Weighted Anderson clusters for a spin-(½, ½, 1, 1, 1) Heisenberg branched chain with five sites and three pendant spins per cell

Each cell n ∈ ℤ has spins aₙ, bₙ, cₙ, dₙ and fₙ of lengths ½, ½, 1, 1 and 1 (ħ = 1), and

H = Σₙ [aₙ·bₙ + aₙ·dₙ + dₙ·aₙ₊₁ + cₙ·dₙ + dₙ·fₙ].

Bound the ground-state energy per cell, e, by sharing each coupling among its copies in a finite cluster, equally and then optimally.

Gaps and percentage ranges come from the printed, rounded bounds, and the ranges are rounded outwards (lower ends down, upper ends up).

If the translates of K add up to H, then e is at least K's lowest level. All bounds are verified and rounded outwards. On the consecutive sites c₁, d₁, f₁, a₂, b₂, c₂, d₂ (written c₁…d₂), equal shares give

K = a₂·b₂ + a₂·d₂ + d₁·a₂ + (1/2) (c₁·d₁ + c₂·d₂) + d₁·f₁.

The lowest sectors of K begin at −4.370 for total spin 0 (21 multiplets), −4.700 for 1 (51), −4.352 for 2 (55) and −3.513 for 3 (39). So e ≥ −4.700.

The lowest multiplet has ⟨c₁·d₁⟩ = −1.14 and ⟨c₂·d₂⟩ = −1.76. To first order, moving part of a positive coupling to a copy with a higher mean raises the level. Optimizing and rounding gives

K = a₂·b₂ + a₂·d₂ + d₁·a₂ + 0.9 c₁·d₁ + 0.1 c₂·d₂ + d₁·f₁.

The lowest sectors of K begin at −4.483 for total spin 0, −4.578 for 1, −4.406 for 2 and −4.113 for 3. So e ≥ −4.578.

Matrix-product states of bond dimension χ give e ≤ −4.199 (χ = 2), −4.296 (χ = 4), −4.319 (χ = 8) and −4.320 (χ = 16 to 48). For 9 of the 15 clusters tried, picked by their results, the table has the lower bound with equal shares, that level's total spin, and the bound with optimized shares. A gap is the distance to −4.320 as a fraction of |e| ≈ 4.320.

cluster | spins | states | equal shares | total spin | gap | optimized | gap | time
a₁…a₂ | 6 | 216 | −4.503 | 3/2 | 4.2% | −4.503 | 4.2% | 0.01 s
a₁…b₂ | 7 | 432 | −4.437 | 1 | 2.7% | −4.437 | 2.7% | 0.01 s
a₁…c₂ | 8 | 1296 | −4.437 | degenerate | 2.7% | −4.437 | 2.7% | 0.01 s
f₁…b₃ | 8 | 1296 | −4.437 | degenerate | 2.7% | −4.437 | 2.7% | 0.01 s
b₁…d₂ | 8 | 1944 | −4.700 | degenerate | 8.8% | −4.577 | 5.9% | 0.06 s
d₁…a₃ | 8 | 1944 | −4.650 | 3/2 | 7.6% | −4.432 | 2.6% | 0.09 s
c₁…f₂ | 8 | 2916 | −4.442 | 2 | 2.8% | −4.442 | 2.8% | 0.02 s
a₁…d₂ | 9 | 3888 | −4.670 | 1 | 8.1% | −4.414 | 2.2% | 0.1 s
a₁…f₂ | 10 | 11664 | −4.465 | 2 | 3.4% | −4.379 | 1.4% | 0.3 s

So −4.379 ≤ e ≤ −4.320. The lower bound comes from the row a₁…f₂, whose shares are listed below. The cluster b₁…d₂, which cuts a₁·b₁, a₁·d₁ on the left and d₂·a₃, d₂·f₂ on the right, leaves an optimized gap of 0.257, which is 2.3 times the 0.112 of d₁…a₃, which cuts a₁·d₁, c₁·d₁ on the left and a₃·b₃, a₃·d₃ on the right. On d₁…a₃ optimizing gains 0.218. With the rest kept equal, reweighting dₙ·aₙ₊₁ alone recovers 7% of the unrounded gain; dₙ·fₙ alone, 99% (separate gains need not add up).

On a₁…f₂, the rounded shares below, listed from left to right, prove e ≥ −4.379. At the optimum, some state of the lowest level gives all copies of a term one mean. The means are uncertified.

term | copies' means at equal shares | new shares | common mean at the optimum | trial state
aₙ·bₙ | −0.62, −0.40 | 0.16, 0.84 | −0.494 | −0.504
aₙ·dₙ | −0.46, −0.43 | 0.51, 0.49 | −0.520 | −0.496
dₙ·aₙ₊₁ | −0.71 | 1 | −0.561 | −0.496
cₙ·dₙ | −1.33, −1.47 | 0.82, 0.18 | −1.402 | −1.413
dₙ·fₙ | −1.33, −1.47 | 0.82, 0.18 | −1.402 | −1.413

The classical energy is −3.25, so fluctuations deepen it by 32.9 to 34.8%. Linear spin-wave theory gives −4.2439, above [−4.379, −4.320].

With coupling J on dₙ·fₙ, the cluster c₁…d₂ has these rounded best shares. The upper bounds use χ ≤ 16.

J | equal-share bound | shares of cₙ·dₙ | e ≥ | e ≤
0.25 | −3.598 | 0.7, 0.3 | −3.583 | −3.415
0.5 | −3.921 | 0.75, 0.25 | −3.872 | −3.672
1.5 | −5.565 | 0.9, 0.1 | −5.365 | −5.065
2 | −6.477 | 0.9, 0.1 | −6.208 | −5.869